Raising a 2-RDM bound without knowing the answer: 8 electrons in 8 orbitals of the triplet [BH]N=[CH]

The triplet CH₂BN (SMILES [BH]N=[CH]). It lies in the xy plane. Bond lengths in Å: B–N 1.28; N–C 1.24; B–H4 1.14. We keep 8 electrons in 8 localized ROHF/cc-pVDZ orbitals of the triplet, and freeze the other 12. Filled in the mean field: 1 = σ(B–H4), 2 = π(B–N), 3 = πz(B–N–C). Half filled: 4 = sp(C), 5 = pz(B) − pz(C). Empty: 6 = π*(B–N), 7 = πz*(B–N), 8 = σ*(B–H4).

H = Σ h_pq E_pq + ½ Σ (pq|rs)(E_pq E_rs − δ_qr E_ps), where E_pq = a_p†a_q + b_p†b_q, and a and b annihilate up and down electrons. Our bounds are for this finite model, defined by these rounded integrals, with h_pq = h_qp, (pq|rs) = (qp|rs) = (rs|pq) and all others zero. Repulsion integrals under 12 were replaced by their mean field. All energies are in millihartree.
h11 = −2716, h22 = −3135, h33 = −3115, h44 = −2415, h55 = −2414, h66 = −2511, h77 = −2530, h88 = −1835, h12 = 5, h18 = −184, h24 = −66, h26 = 281, h35 = −56, h37 = 313, h46 = −2, h48 = 1, h57 = 7, h68 = 7
(11|11) = 643, (11|22) = 257, (11|33) = 256, (11|44) = 181, (11|55) = 216, (11|66) = 381, (11|77) = 349, (11|88) = 619, (22|22) = 531, (22|33) = 478, (22|44) = 342, (22|55) = 335, (22|66) = 418, (22|77) = 413, (22|88) = 268, (33|33) = 512, (33|44) = 332, (33|55) = 353, (33|66) = 388, (33|77) = 434, (33|88) = 267, (44|44) = 516, (44|55) = 408, (44|66) = 271, (44|77) = 292, (44|88) = 186, (55|55) = 418, (55|66) = 283, (55|77) = 321, (55|88) = 220, (66|66) = 448, (66|77) = 403, (66|88) = 386, (77|77) = 436, (77|88) = 355, (88|88) = 645
(16|16) = 36, (17|17) = 30, (18|18) = 140, (23|23) = 22, (24|24) = 51, (26|26) = 93, (35|35) = 64, (37|37) = 101, (45|45) = 30, (46|46) = 40, (57|57) = 75, (67|67) = 17, (68|68) = 26, (78|78) = 22
(11|18) = −36, (11|24) = 48, (11|26) = 53, (11|35) = 63, (11|37) = 42, (11|46) = 64, (11|57) = 90, (22|18) = 42, (22|24) = 37, (22|26) = −115, (22|35) = 22, (22|37) = −108, (22|46) = −22, (22|57) = −22, (33|18) = 42, (33|24) = 27, (33|26) = −94, (33|35) = 23, (33|37) = −120, (33|46) = −21, (33|57) = −25, (44|18) = 23, (44|24) = −78, (44|26) = −29, (44|35) = −71, (44|37) = −20, (44|46) = −74, (44|57) = −88, (55|18) = 30, (55|24) = −42, (55|26) = −27, (55|35) = −60, (55|37) = −12, (55|46) = −42, (55|57) = −72, (66|18) = 66, (66|24) = 56, (66|26) = −21, (66|35) = 53, (66|37) = −35, (66|46) = 32, (66|57) = 40, (77|18) = 59, (77|24) = 37, (77|26) = −41, (77|35) = 45, (77|37) = −56, (77|57) = 23, (88|18) = −55, (88|24) = 50, (88|26) = 50, (88|35) = 65, (88|37) = 39, (88|46) = 63, (88|57) = 89
(12|16) = 12, (15|17) = 16, (15|78) = 12, (16|68) = 27, (17|58) = 12, (17|78) = 23, (18|24) = 12, (18|26) = 12, (18|35) = 15, (18|46) = 14, (18|57) = 19, (23|67) = 13, (24|35) = 46, (24|37) = −12, (24|46) = 30, (24|57) = 39, (26|37) = 76, (26|46) = 35, (26|57) = 35, (35|46) = 32, (35|57) = 57, (37|46) = 24, (37|57) = 32, (45|47) = −12, (46|57) = 44

We want a good lower bound on the energy E of the lowest triplet, and will compare with a trial state only at the end. The variational 2-RDM (two-electron reduced density matrix) lower bound, or bootstrap, is a semidefinite program. Its unknowns are the one- and two-body moments (expectation values), and it minimizes ⟨H⟩ under conditions that the true state meets. The moments that it finds, the minimizer, need not be those of any state. They can be taken real, and averaged over spin rotations and the changes of orbitals' signs that leave H unchanged. For an open shell, averaging over rotations makes the program smaller but the bound weaker. We start with the sum rules ⟨N⟩ = 8, ⟨E_pq N⟩ = 8⟨E_pq⟩ and ⟨S²⟩ = 2, and with ⟨O†O⟩ ≥ 0 for every O that removes two electrons (the P condition), adds two (Q) or moves one (G). At each step we try further conditions, going on to larger ones, up to a limit, if none gains much. We shortlist them by their results, and from that list keep the cheapest that gains at least two thirds as much as the best.

For orbital 1, say, α1 = a1†a1, β1 = b1†b1, α1′ = 1 − α1, n1 = E11, m1 = 2 − n1, q1 = n1 − 1, S1 is its spin, and z1 and s1 project on zero and single occupation. Numbers are computed in floating point unless they are called proved. Proved bounds are rounded outwards. Unproved energies and gains can be off by 1 in their last digit, as we round them so that they add up. Working uses the printed numbers, an expectation value given without working uses the unrounded moments, and a 0 may be a small number rounded.

Step 1. P, Q and G give −13474.077. We show a few of the moments, rounded, in units of 10⁻⁴.
moment | meaning | minimizer
n7 | electrons in πz*(B–N) | 723
n6 | electrons in π*(B–N) | 681
m3 | holes in πz(B–N–C) | 661
m3n7 | holes in πz(B–N–C) times electrons in πz*(B–N) | 1025
m2n6 | holes in π(B–N) times electrons in π*(B–N) | 908
m1n7 | holes in σ(B–H4) times electrons in πz*(B–N) | 433
S4·S5 | spin correlation of sp(C) and orbital 5 | 2373
S5·S7 | spin correlation of orbital 5 and πz*(B–N) | −155
S3·S5 | spin correlation of πz(B–N–C) and orbital 5 | −153
E62E73 | electrons from π(B–N) to π*(B–N) and from πz(B–N–C) to πz*(B–N) | −2650
E73² | a pair from πz(B–N–C) to πz*(B–N) | −2242
E62² | a pair from π(B–N) to π*(B–N) | −2086

Erdahl's T1 condition is ⟨O†O + OO†⟩ ≥ 0 for any sum O of products of three annihilators. The three-body terms cancel. T2 is like T1, but for products of a creator followed by two annihilators. The negative eigenvalues of the whole T1 matrix, over spin orbitals, add up to −6965 in those units, with most weight on products of the orbitals 167 (9%), 357 (6%), 367 (4%) and 267 (4%). Those of T2 add up to −26898, led by 3†17 (3%), 5†37 (3%), 2†17 (2%) and 1†23 (2%).

To find the numbered tests, we scan thousands of simple inequalities at the minimizer, and pick a few that it breaks, favouring short ones with a large estimated gain.

(1) While σ*(B–H4) holds one electron, the other orbitals have spin ½ or 3/2, to make 1 in all. Then S8·S = ½(S² + S8² − (S − S8)²) is 1 or −½. So S8·S ≤ s8.
⟨S8·S⟩ = ⟨¾ s8 + S1·S8 + S2·S8 + S3·S8 + S4·S8 + S5·S8 + S6·S8 + S7·S8⟩ = ¾(38) + 0 + 12 + 28 + 35 + 16 + 22 + 7 = 148.5
⟨s8 − S8·S⟩ = 38 − 148.5 = −110.5, which is impossible.

(2) An odd number of electrons in sp(C) leaves a net spin. With Y = q4 and T = 2 S1 − S4, Y + 2Tz is odd, so its square is at least 1, and averaging over rotations gives 3Y² + 4T² ≥ 3.
⟨Y²⟩ = ⟨1 − s4⟩ = 10000 − 9838 = 162
⟨T²⟩ = ⟨3 s1 + ¾ s4 − 4 S1·S4⟩ = 3(6) + ¾(9838) − 4(47) = 7208.5
⟨3Y² + 4T² − 3⟩ = 3(162) + 4(7208.5) − 30000 = −680, which is impossible.

T2′ extends T2 by letting each of its two squares add its own single annihilators, on any of the same orbitals, to O. Three sets in braces give the orbitals for each of O's three factors. Doublet or quartet limits O to that spin. We can ask that a few orbitals have a positive reduced density matrix, with only the electron numbers and spins that the other orbitals can complete. Its higher moments are new unknowns, shared with any other condition on those orbitals.
A condition's cost is its number of Lagrange multipliers: one for an equation or inequality, and r(r + 1)/2 for each spin block with r rows, which makes 6304 for P, Q and G. Its least eigenvalue is that of its matrix at the current minimizer, in the moments' units, with a row for each distinct product of operators. Its gain is the rise in the bound when we add it and solve again. A density matrix has a row for each allowed state. Higher moments are chosen to make the least eigenvalue as large as possible, even where kept conditions share them.
To search for good orbitals for a type of condition, we estimate the gains of many choices, solve with up to three of the most promising, and list the best. Other candidates may just take the orbitals of a numbered test. In all we solve with 12 conditions, and list 8.
condition | cost | least eigenvalue | gain
(1) for every choice of orbitals | 8 | – | 0.857
density matrix of {1,4} | 15 | −23 | 0.240
(2) for every choice of orbitals | 56 | – | 0.288
T2′ on {3,7}†{5,7}{3,5,7} | 274 | −111 | 1.512
doublet T2 on {3,5,7}†{2,4,6}{2,4,6} | 378 | −172 | 4.476
density matrices of {1,4,5}, {1,4,6}, {1,4,8} and {3,5,7} | 420 | −7.8 | 3.306
doublet T1 on {2,3,7}{3,4,5}{2,3,5,6} | 1128 | −186 | 5.251
T1 on {2,3,5}{3,4,5}{2,3,5,6,7} | 1171 | −182 | 6.632
We keep doublet T2 on {3,5,7}†{2,4,6}{2,4,6}, and the bound rises to −13469.601.

Step 2. The unit is now 10⁻³. From here on we mostly pick moments that have changed a lot, or that a test below depends on.
moment | meaning | last minimizer | minimizer
m1n8 | holes in σ(B–H4) times electrons in σ*(B–H4) | 34 | 37
S1·S4 | spin correlation of σ(B–H4) and sp(C) | 5 | 6
S2·S5 | spin correlation of π(B–N) and orbital 5 | 7 | 0
S3·S4 | spin correlation of πz(B–N–C) and sp(C) | 7 | 1
E73E26 | electrons from πz(B–N–C) to πz*(B–N) and from π*(B–N) to π(B–N) | 67 | 59

The negative eigenvalues of T1 add up to −531, led by 167 (12%), 347 (5%), 178 (4%) and 256 (4%). Those of T2 add up to −2206, led by 5†37 (3%), 3†17 (3%), 2†17 (3%) and 1†23 (3%).

(3) This tests a diagonal element of T1 on σ(B–H4), π*(B–N) and σ*(B–H4), with u = a1b6a8, writing (u,v) for ⟨u†v + vu†⟩.
(u,u) = ⟨α1β6α8 + α1′β6′α8′⟩ = ⟨½ m1 − ¼ m1n6 − ¼ m1n8 + ¼ n6n8 − ⅓ S1·S6 + ⅓ S1·S8 − ⅓ S6·S8⟩ = ½(25) − ¼(37) − ¼(37) + ¼(16) − ⅓(3) + ⅓(0) − ⅓(3) = −4, which is impossible.

(4) The spin of sp(C) can couple to σ(B–H4) only while that holds one electron, and S1·S4 is −¾ in a singlet and ¼ in a triplet. So S1·S4 ≤ ¼ s1.
⟨¼ s1 − S1·S4⟩ = ¼(2) − 6 = −5.5, which is impossible.

Braces limit O to some orbitals.
We solve with 14 conditions, and list 10.
condition | cost | least eigenvalue | gain
(3) alone | 1 | – | 0.487
(4) alone | 1 | – | 0.416
T1 on {1,6,8} | 37 | −5.8 | 0.653
(4) for every choice of orbitals | 56 | – | 1.561
density matrices of {1,4,6}, {1,4,7}, {1,4,8} and {3,5,7} | 420 | −0.97 | 2.226
T2′ on {3,5,7} | 606 | −14 | 1.332
T1 on {2,3,5}{3,4,5}{2,3,5,6,7} | 1171 | −11 | 3.852
doublet T2 on {3,5,7}†{1,4,8}{3,5,7} | 1485 | −11 | 1.464
T1 on {4,5,7}{2,3,4,7}{3,5,6,7} | 1675 | −13 | 4.954
doublet T1 on {1,3,5}{4,5,8}{4,5,6,7,8} | 1711 | −7.2 | 2.612
We keep T1 on {2,3,5}{3,4,5}{2,3,5,6,7}, and the bound rises to −13465.749.

Step 3.
moment | meaning | last minimizer | minimizer
m1 | holes in σ(B–H4) | 25 | 23
q5n7 | excess electrons in orbital 5 times electrons in πz*(B–N) | 10 | −1
S3·S8 | spin correlation of πz(B–N–C) and σ*(B–H4) | 3 | 4
S5·S7 | spin correlation of orbital 5 and πz*(B–N) | −15 | −8
E75E46 | electrons from orbital 5 to πz*(B–N) and from π*(B–N) to sp(C) | 32 | 19

The negative eigenvalues of T1 add up to −288, led by 167 (21%), 168 (7%), 178 (7%) and 177 (5%). Those of T2 add up to −1275, led by 3†17 (5%), 2†17 (5%), 1†23 (4%) and 2†16 (3%).

(5) W = S1·S2 − 3 S1·S4 vanishes unless σ(B–H4) has an unpaired electron. If only orbital 2 has one too, W ≥ −¾, and if only 4 has, W ≥ −¾. If both have, W is −½ in the quartet and ½ ± ½√13 in the doublets. So, rounding down, W ≥ −(11/8) s1.
⟨(11/8) s1 + S1·S2 − 3 S1·S4⟩ = (11/8)(1) + (−1) − 3(5) ≈ −14.6, which is impossible.

(6) Let T = S1 + S8, the spin of σ(B–H4) and σ*(B–H4), and R = S − T. They must couple to spin 1, so T·S = ½(S² + T² − R²) is 0 if T² = 0, and otherwise has these ranges: T² = ¾, −½ to 1; T² = 2, −1 to 2. So 4 T² − 3 T·S ≥ 0.
⟨T²⟩ = ⟨¾ s1 + ¾ s8 + 2 S1·S8⟩ = ¾(1) + ¾(4) + 2(0) = 3.75
⟨T·R⟩ = ⟨S1·S2 + S1·S3 + S1·S4 + S1·S5 + S1·S6 + S1·S7 + S2·S8 + S3·S8 + S4·S8 + S5·S8 + S6·S8 + S7·S8⟩ = −1 + 1 + 5 + 2 + 2 + 1 + 3 + 4 + 3 + 2 + 2 + 1 = 25
With T·S = T² + T·R, ⟨4 T² − 3 T·S⟩ = ⟨T² − 3 T·R⟩ = 3.75 − 3(25) ≈ −71, which is impossible.

We solve with 22 conditions, and list 12. From a long list like this one we also drop some at random, but never the best of all.
condition | cost | least eigenvalue | gain
(6) alone | 1 | – | 1.506
(6) for every choice of orbitals | 28 | – | 1.506
density matrix of {1,2,4} | 105 | −0.63 | 0.266
(5) for every choice of orbitals | 336 | – | 0.565
T1 on {4,5,7}{2,3,4,7}{3,5,6,7} | 1675 | −9.2 | 1.234
T2′ on {1,8}†{1,8}{2,4,5,6,7} | 1695 | −7.1 | 1.663
T1 on {5,8}{1,2,6,8}{1,3,4,7} | 2062 | −5.7 | 2.010
T1 on {1,4,5,6,7,8} | 2695 | −5.9 | 2.674
T1 on {1,3,5}{4,5,7,8}{1,4,5,6,7} | 3391 | −7.2 | 2.201
T1 on {1,3,4,5,6,7,8} | 6958 | −8.9 | 3.483
quartet T2 on {1,2,3,5,6,7,8} | 10878 | −7.4 | 1.463
T2′ on {1,2,3,5,6,7}†{1,3,4,5}{3,4,5,7} | 13458 | −14 | 2.076
We keep T1 on {1,4,5,6,7,8}, and the bound rises to −13463.075.

Step 4. The unit is now 10⁻⁴.
moment | meaning | last minimizer | minimizer
n8 | electrons in σ*(B–H4) | 169 | 138
s5 | orbital 5 singly occupied | 9717 | 9792
m1m3 | holes in σ(B–H4) times holes in πz(B–N–C) | 332 | 174
S1·S3 | spin correlation of σ(B–H4) and πz(B–N–C) | 6 | 21
E73 | an electron from πz(B–N–C) to πz*(B–N) | −53 | −45

The negative eigenvalues of T1 add up to −1707, led by 167 (17%), 357 (5%), 238 (5%) and 166 (4%).

(7) An odd number of electrons in πz(B–N–C) leaves a net spin. With Y = m3 − 1 and T = 2 S1 − S3 + 2 S8, Y + 2Tz is odd, so 3Y² + 4T² ≥ 3.
⟨Y²⟩ = ⟨1 − m3 + 2 z3⟩ = 10000 − 652 + 2(148) = 9644
⟨T²⟩ = ⟨3 s1 + ¾ s3 + 3 s8 − 4 S1·S3 + 8 S1·S8 − 4 S3·S8⟩ = 3(11) + ¾(356) + 3(24) − 4(21) + 8(0) − 4(32) = 160
⟨3Y² + 4T² − 3⟩ = 3(9644) + 4(160) − 30000 = −428, which is impossible.

condition | cost | least eigenvalue | gain
(7) alone | 1 | – | 0.084
density matrix of {1,3,8} | 105 | −3.3 | 0.233
density matrices of {1,2,3,8} and {3,4,5,7} | 1886 | −1.6 | 1.743
doublet T1 | 14196 | −84 | 2.066
all of T1 | 15792 | −84 | 2.078
We keep the density matrices of {1,2,3,8} and {3,4,5,7}, and the bound rises to −13461.332.

Step 5. The unit is now 10⁻⁵.
moment | meaning | last minimizer | minimizer
m1 | holes in σ(B–H4) | 2188 | 2055
m1m2 | holes in σ(B–H4) times holes in π(B–N) | 2075 | 556
S1·S7 | spin correlation of σ(B–H4) and πz*(B–N) | −20 | 72
S3·S8 | spin correlation of πz(B–N–C) and σ*(B–H4) | 322 | 55
E53E64 | electrons from πz(B–N–C) to orbital 5 and from sp(C) to π*(B–N) | −4887 | −6623

The negative eigenvalues of T1 add up to −8117, led by 445 (6%), 168 (5%), 357 (5%) and 246 (4%). Those of T2 add up to −43905, led by 5†37 (3%), 1†18 (3%), 4†26 (2%) and 6†46 (2%).

(8) This tests the amplitude for moving an electron from sp(C) to π*(B–N) with the T2 operators u = b1†a1b4 and v = b1†a1b6.
(u,u) = ⟨α1β1′β4 + α1′β1β4′⟩ = ⟨½ m1 − z1 − ⅔ S1·S4⟩ = ½(2055) − 1018 − ⅔(181) ≈ −111, which is already impossible
(v,v) = ⟨α1β1′β6 + α1′β1β6′⟩ = ⟨½ m1 − z1 − ⅔ S1·S6⟩ = ½(2055) − 1018 − ⅔(17) ≈ −1.8, which is already impossible
(u,v) = ⟨−b6†b4α1′ + b6†b4β1′⟩ = ⟨−⅙ E64m1 + ⅓ E61E14⟩ = −⅙(484) + ⅓(365) = 41
For O = 2u − v, (O,O) = 4(−111) + (−1.8) − 4(41) ≈ −610, which is impossible.

(9) While σ(B–H4) holds one electron, the other orbitals have spin ½ or 3/2, to make 1 in all. Then S1·S = ½(S² + S1² − (S − S1)²) is 1 or −½. So S1·S ≤ s1.
⟨S1·S⟩ = ⟨¾ s1 + S1·S2 + S1·S3 + S1·S4 + S1·S5 + S1·S6 + S1·S7 + S1·S8⟩ = ¾(19) + (−2) + 1 + 181 + 83 + 17 + 72 + (−6) ≈ 360
⟨s1 − S1·S⟩ = 19 − 360 = −341, which is impossible.

condition | cost | least eigenvalue | gain
(9) alone | 1 | – | 0.173
(8) with any coefficients | 3 | −125 | 0.105
(9) for every choice of orbitals | 8 | – | 0.395
T2 on {1,4,6} | 423 | −266 | 0.120
doublet T1 | 14196 | −520 | 1.372
all of T1 | 15792 | −520 | 1.382
T2′ on {2,4,5,6,7}†{2,3,5,7}{3,4,5,6,7} | 16513 | −972 | 3.427
We keep T2′ on {2,4,5,6,7}†{2,3,5,7}{3,4,5,6,7}, and the bound rises to −13457.905.

Step 6. The unit is now 10⁻⁴.
moment | meaning | last minimizer | minimizer
m1 | holes in σ(B–H4) | 205 | 194
S2·S5 | spin correlation of π(B–N) and orbital 5 | 2 | −26
S4·S6 | spin correlation of sp(C) and π*(B–N) | −15 | 12
E53 | an electron from πz(B–N–C) to orbital 5 | −705 | −678
E71E85 | electrons from σ(B–H4) to πz*(B–N) and from orbital 5 to σ*(B–H4) | −514 | −537

The negative eigenvalues of T1 add up to −367, led by 246 (12%), 158 (8%), 168 (7%) and 118 (6%). Those of T2 add up to −1807, led by 1†18 (6%), 7†18 (4%), 8†18 (4%) and 1†15 (4%).

(10) This tests the amplitude for moving two electrons from σ(B–H4) and orbital 5 to πz*(B–N) and σ*(B–H4) with the T2 operators u = b1†a1b7 and v = a8†a1a5.
(u,u) = ⟨α1β1′β7 + α1′β1β7′⟩ = ⟨½ m1 − z1 − ⅔ S1·S7⟩ = ½(194) − 96 − ⅔(6) = −3, which is already impossible
(v,v) = ⟨α1α5α8′ + α1′α5′α8⟩ = ⟨½ − ¼ m1 + ½ q5 − ¼ n8 − ¼ m1q5 + ¼ m1n8 − ¼ q5n8 + ⅓ S1·S5 − ⅓ S1·S8 − ⅓ S5·S8⟩ = 5000 − ¼(194) + ½(−95) − ¼(135) − ¼(−30) + ¼(268) − ¼(−57) + ⅓(−2) − ⅓(−1) − ⅓(3) ≈ 4958
(u,v) = ⟨a8†b7†b1a5⟩ = ⟨⅓ E71E85 + ⅙ E81E75⟩ = ⅓(−537) + ⅙(−179) ≈ −209
For O = 20u + v, (O,O) = 400(−3) + 4958 + 40(−209) = −4602, which is impossible.

We solve with 8 conditions, and list 6.
condition | cost | least eigenvalue | gain
(10) alone | 1 | – | 0.091
density matrices of {1,4,5}, {1,4,6}, {1,4,7} and {1,4,8} | 420 | −2.0 | 0.131
T2 on {1,5,7,8} | 2380 | −24 | 0.602
doublet T1 on {2,6,8}{1,2,4,6,7}{1,2,3,4,5,6,7} | 5995 | −24 | 0.338
T2′ on {1,5,6,7,8}†{1,8}{1,4,5,6,7,8} | 7363 | −31 | 1.208
all of T1 | 15792 | −28 | 0.670
We keep T2′ on {1,5,6,7,8}†{1,8}{1,4,5,6,7,8}, and the bound rises to −13456.697.

We stop here, as the conditions' gains have become small next to their total so far.

How much is still missing? The bound has risen by 17.380, while the sum of T2's negative eigenvalues, in units of 10⁻³, has gone from −2690 to −153. But that sum can't see what T2 itself misses, so a small one doesn't mean a small gap. To know, we need an upper bound.
A configuration lists the number of electrons in each orbital. The upper bound comes from a trial state, here the lowest triplet eigenvector, at −13449.019. Its main configurations, with their weights rounded down, are 22211000 91.4%, 22111010 1.6%, 21111110 1.2%, 21211100 0.77%, 22011020 0.73%, 20211200 0.61%. So the gap was 25.058 and is now 7.678, with 69% of it closed.

These six additions cost 30006. Leaving out each addition in turn would lose 0.006, 0.050, 0.397, 0.908, 3.419 and 1.208. For comparison, P, Q and G would leave 12.679 with all of T1 at a cost of 15792, or 2.547 with all of T2′ at a cost of 164856.

For the member of the multiplet with Sz = S, which S₊ annihilates, instead of the average over rotations, P, Q and G alone would cost 18200 and leave an energy gap of 7.576.

For the conditions that we kept, the Lagrange multipliers write H as a constant plus terms with nonnegative expectation values (a sum-of-squares certificate, too long to print). Rounding them and the trial state, checking in exact arithmetic and rounding the result outwards proves −13456.698 ≤ E ≤ −13449.018.
Evaluating the certificate in the trial state shows where the remaining gap is, rounded so as to add up: 0.116 in P, 0.288 in Q, 3.211 in G, 0.064 in doublet T2 on {3,5,7}†{2,4,6}{2,4,6}, 0.051 in T1 on {2,3,5}{3,4,5}{2,3,5,6,7}, 0.257 in T1 on {1,4,5,6,7,8}, 0.345 in the density matrices of {1,2,3,8} and {3,4,5,7}, 3.066 in T2′ on {2,4,5,6,7}†{2,3,5,7}{3,4,5,6,7} and 0.280 in T2′ on {1,5,6,7,8}†{1,8}{1,4,5,6,7,8}.